Quantum bond vibrations in an acyclic C₁₃H₁₅⁺ skeleton

In a Su–Schrieffer–Heeger model without Coulomb terms, 12 π electrons in all, each of spin ½, move on 13 carbon atoms, bonded along 1–2–3–4–5–6–7–8–9–10–11, 3–13, 6–12. The one-electron matrix h has −t on each of the 12 bonds, and each t is the coordinate of its own untruncated oscillator, with the potential (t − 1)²/κ and the quantum ω. In units of an unstrained bond's hopping, κ = 0.8 and ω = 0.1. Enclose the ground energy E, counted from the free oscillators' zero-point energy.

Bounds are rounded outwards (lower ones down, upper ones up), and both terms of a bond's energy are rounded so as to lower it. The tables' gaps come from the printed numbers.

At t = 1, det(x + h) = x(x − 1)(x + 1)(x⁴ − 4x² + 2)(x⁶ − 7x⁴ + 12x² − 2). The occupied Hückel levels are −2.084, −1.848, −1.572, −1.000, −0.765, −0.432, which before rounding give −15.401. A Lewis structure that doubles 1–2, 3–13, 4–5, 6–12, 8–9, 10–11, at t = 1.8, gives E ≤ −6·2.8 = −16.8.

At any geometry the electrons' energy is at least −tr|X| − μ, with X = h − μ, and tr|X| ≤ tr(A + XA⁻¹X)/2 for every matrix A > 0. That is quadratic in the t's, so H lies above a set of softened harmonic oscillators. For μ = 0 and a diagonal A, each atom adds −A/2. A bond gains −ct², with c the mean of 1/A on its two atoms, and its ground energy is −c/(1 − κc) + (ω/2)(√(1 − κc) − 1).
A = 2.2, as in McClelland's bound, gives E ≥ −13·1.1 − 12(0.7143 + 0.0102) = −22.994. Better, take A = 1.7 on the four atoms with one bond, 2.2 on the seven atoms with two bonds and 2.7 on the two atoms with three bonds:
two bonds of type 1–2: c = 195/374, 1 − κc = 109/187, energy −0.8945 − 0.0119
two bonds of type 1–3: c = 220/459, 1 − κc = 283/459, energy −0.7774 − 0.0108
four bonds of type 2–2: c = 5/11, 1 − κc = 7/11, energy −0.7143 − 0.0102
four bonds of type 2–3: c = 245/594, 1 − κc = 199/297, energy −0.6156 − 0.0091
So E ≥ −(4·1.7 + 7·2.2 + 2·2.7)/2 − 2·0.9064 − 2·0.7882 − 4·0.7245 − 4·0.6247 = −22.586.

From above, relaxing the bonds to t = 1 + κp, with p the bond order, moves the levels to −3.04, −2.74, −2.36, −1.68, −1.34, −0.90, at an elastic cost of 4.405. From the unrounded levels, that determinant gives E ≤ −19.723, and mixing in states with one phonon and one electron–hole pair gives E ≤ −19.763 (20 ms). The unrounded levels' HOMO–LUMO gap goes from 0.432 to 0.898. The tables give upper minus lower bound relative to the upper bound's gain over Hückel, here 4.362. The choice A = |X|, with μ at the Fermi level, makes the inequality exact at one geometry. At the relaxed one its diagonal is 1.66, 2.06, 2.35, 1.95, 1.94, 2.38, 1.80, 2.05, 1.82, 2.12, 1.53, 1.41, 1.50. The first two rows are worked above, and each later bound is a separate certificate with a full matrix A.
A | E ≥ | gap
a number | −22.994 | 74%
by number of bonds | −22.586 | 65%
|X| with every t ≈ 1.51 | no bound: the oscillators are unstable | undefined
|X| at the relaxed geometry | −19.960 | 4.5%
optimized (30 ms) | −19.949 | 4.3%

At the relaxed geometry the comparison potential touches the true one and is convex, so for classical nuclei that geometry is the global minimum (to 10⁻⁶ in energy). The optimized A leaves frequencies of 0.40, 0.45, 0.49, 0.50, 0.59, 0.64, 0.68, 0.75, 0.76, 0.79, 0.81, 0.82 times ω. Against the determinant it loses 0.226, 4.0% of that in the potential's minimum and 96.0% in zero-point energy, while the phonon admixture gains 0.040. Uncertified:
bonds | Hückel p | relaxed t | mean t in the lower bound
1–2 | 0.91 | 1.76 | 1.75
2–3 | 0.40 | 1.26 | 1.26
3–4 | 0.43 | 1.28 | 1.29
3–13 | 0.80 | 1.70 | 1.68
4–5 | 0.82 | 1.71 | 1.68
5–6 | 0.43 | 1.27 | 1.28
6–7 | 0.49 | 1.37 | 1.36
6–12 | 0.73 | 1.64 | 1.63
7–8 | 0.67 | 1.54 | 1.54
8–9 | 0.65 | 1.53 | 1.52
9–10 | 0.55 | 1.39 | 1.39
10–11 | 0.81 | 1.68 | 1.68

one change | range of relaxed t | E ≥, relaxed A | E ≥, optimized A | E ≤ | gap
ω = 0.03 | as above | −19.795 | −19.794 | −19.736 | 1.3%
ω = 0.3 | as above | −20.432 | −20.358 | −19.833 | 12%
ω = 0.5 | as above | −20.904 | −20.735 | −19.892 | 19%
ω = 1 | as above | −22.085 | −21.598 | −20.010 | 34%
κ = 0.1 | 1.04 to 1.09 | −15.970 | −15.969 | −15.939 | 5.6%
κ = 0.2 | 1.08 to 1.18 | −16.537 | −16.536 | −16.478 | 5.4%
κ = 0.3 | 1.11 to 1.28 | −17.106 | −17.103 | −17.020 | 5.1%
κ = 1.2 | 1.35 to 2.15 | unstable | −22.249 | −21.992 | 3.9%
κ = 1.5 | 1.40 to 2.44 | unstable | −23.996 | −23.681 | 3.8%